Three different atoms in a one-dimensional trap

Atoms A, B and C of masses 4, 4 and 3 move on a continuous line, each in a harmonic trap with ħ = ω = 1. Pairs repel by gδ(x − x′), with g(AB) = 1, g(AC) = 2 and g(BC) = 10. E is the second level of even parity of the internal motion, without the centre of mass's ½.

Bounds are rounded outwards (lower ones down, upper ones up). Gaps come from the printed numbers.

In mass-scaled coordinates this is a plane oscillator, where a pair of reduced mass μ makes a δ line of strength γ = g√μ: 1√2 = 1.4142 for AB, 2√(12/7) = 2.6186 for AC and 10√(12/7) = 13.093 for BC. Each ordering fills a wedge of angle φ, with cos²φ = 2 × (12/7)/4² = 3/14 (62.425°) for BAC, cos²φ = 2 × (12/7)/4² = 3/14 (62.425°) for ABC and cos²φ = (12/7) × (12/7)/3² = 16/49 (55.150°) for ACB. Free levels are 1, 3, 3, 3, 5, 5, 5, 5, …, and hard cores on all three pairs give 1 + 180°/62.425° in ABC, so 3 ≤ E ≤ 3.884.

In the free states with (2, 0), (1, 1) and (0, 2) quanta along and across AB, √π V = 1.4142 × [[1, 0, 0], [0, 0, 0], [0, 0, 1/2]] + 2.6186 × [[139/392, −0.1036, 99/392], [−0.1036, 99/196, 0.3938], [99/392, 0.3938, 251/392]] + 13.093 × [[139/392, 0.1036, 99/392], [0.1036, 99/196, −0.3938], [99/392, −0.3938, 251/392]] ≈ [[6.985, 1.085, 3.968], [1.085, 7.936, −4.125], [3.968, −4.125, 10.767]], with eigenvalues 2.424, 8.542 and 14.722, so first order estimates 3 + 2.424/√π = 4.368, beyond even the hard-core value.

Weinstein weakens each line by letting it act on only n Hermite modes. With G their free resolvent, each negative eigenvalue of 1/γ + G(ε) is a level lifted above ε. Take ε = 3.23 and the mode exp(−x²/2), which leaves 2.73 for the motion across. On one line G = Γ(−1.115)/2Γ(−0.615) = −1.12375. Between lines √π G = Σⱼ C(2j, j) 4⁻ʲ cos²ʲφ/(2j + 1 − ε):
AB and AC: −1/2.23 − (3/28)/0.23 + (27/1568)/1.77 + 0.00307/3.77 + 0.000577/5.77 + …, so the whole series gives G = −0.50981
AB and BC: −1/2.23 − (3/28)/0.23 + (27/1568)/1.77 + 0.00307/3.77 + 0.000577/5.77 + …, so G = −0.50981
AC and BC: −1/2.23 − (8/49)/0.23 + (96/2401)/1.77 + 0.0109/3.77 + 0.00311/5.77 + …, so G = −0.63872.
On AB, AC and BC, 1/γ + G = [[0.70711 − 1.12375, −0.50981, −0.50981], [−0.50981, 0.38188 − 1.12375, −0.63872], [−0.50981, −0.63872, 0.07638 − 1.12375]], with eigenvalues −1.90, −0.267 and −0.041. Of four free levels under 3.23, one can stay, so E ≥ 3.23. At 3.28, [[−0.187, −0.457, −0.457], [−0.457, −0.513, −0.561], [−0.457, −0.561, −0.818]] lifts two of four, too few.

Rayleigh–Ritz with polynomials in each wedge's polar coordinates gives upper bounds. Gaps are relative to the shift from 3, about 0.652.
n | trial functions | lower | upper | gap | time
1 | hard cores | 3.23 | 3.89 | 101% | 0.11 s
2 | 19 | 3.651 | 3.693 | 6.4% | 0.12 s
4 | 61 | 3.651847 | 3.651887 | 0.0061% | 0.15 s
8 | 127 | 3.6518668 | 3.6518726 | 0.00089% | 0.23 s
16 | 271 | 3.6518708 | 3.6518725 | 0.00026% | 0.42 s
32 | 433 | 3.65187192 | 3.65187246 | 8.3×10⁻⁵% | 0.95 s
So 3.65187192 ≤ E ≤ 3.65187246. Eight modes give 3.606 without AB (whose trial ⟨V⟩ is 0.038), 3.337 without AC (whose trial ⟨V⟩ is 0.189) and 3.286 without BC (whose trial ⟨V⟩ is 0.005).

The same methods enclose the other low levels of this symmetry.
level | free | bounds (lower at n = 8) | all cores hard
lowest | 1 | [2.8722, 2.8735] | 1 + 180°/62.425° ≈ 3.883 in BAC
third | 3 | [3.971149, 3.971163] | 1 + 180°/55.150° ≈ 4.264 in ACB
fourth | 3 | [4.7616, 4.7656] | 3 + 180°/62.425° ≈ 5.883 in BAC
fifth | 5 | [5.557507, 5.557539] | 3 + 180°/62.425° ≈ 5.883 in ABC
sixth | 5 | [5.683288, 5.683291] | 3 + 180°/55.150° ≈ 6.264 in ACB

Scaling all couplings:
g(AB), g(AC), g(BC) | lower at n = 16 | upper
0.1, 0.2, 1 | 3.1269884 | 3.1269887
0.5, 1, 5 | 3.4648570 | 3.4648595
2, 4, 20 | 3.7733806 | 3.7733812
10, 20, 100 | 3.8636562 | 3.8636564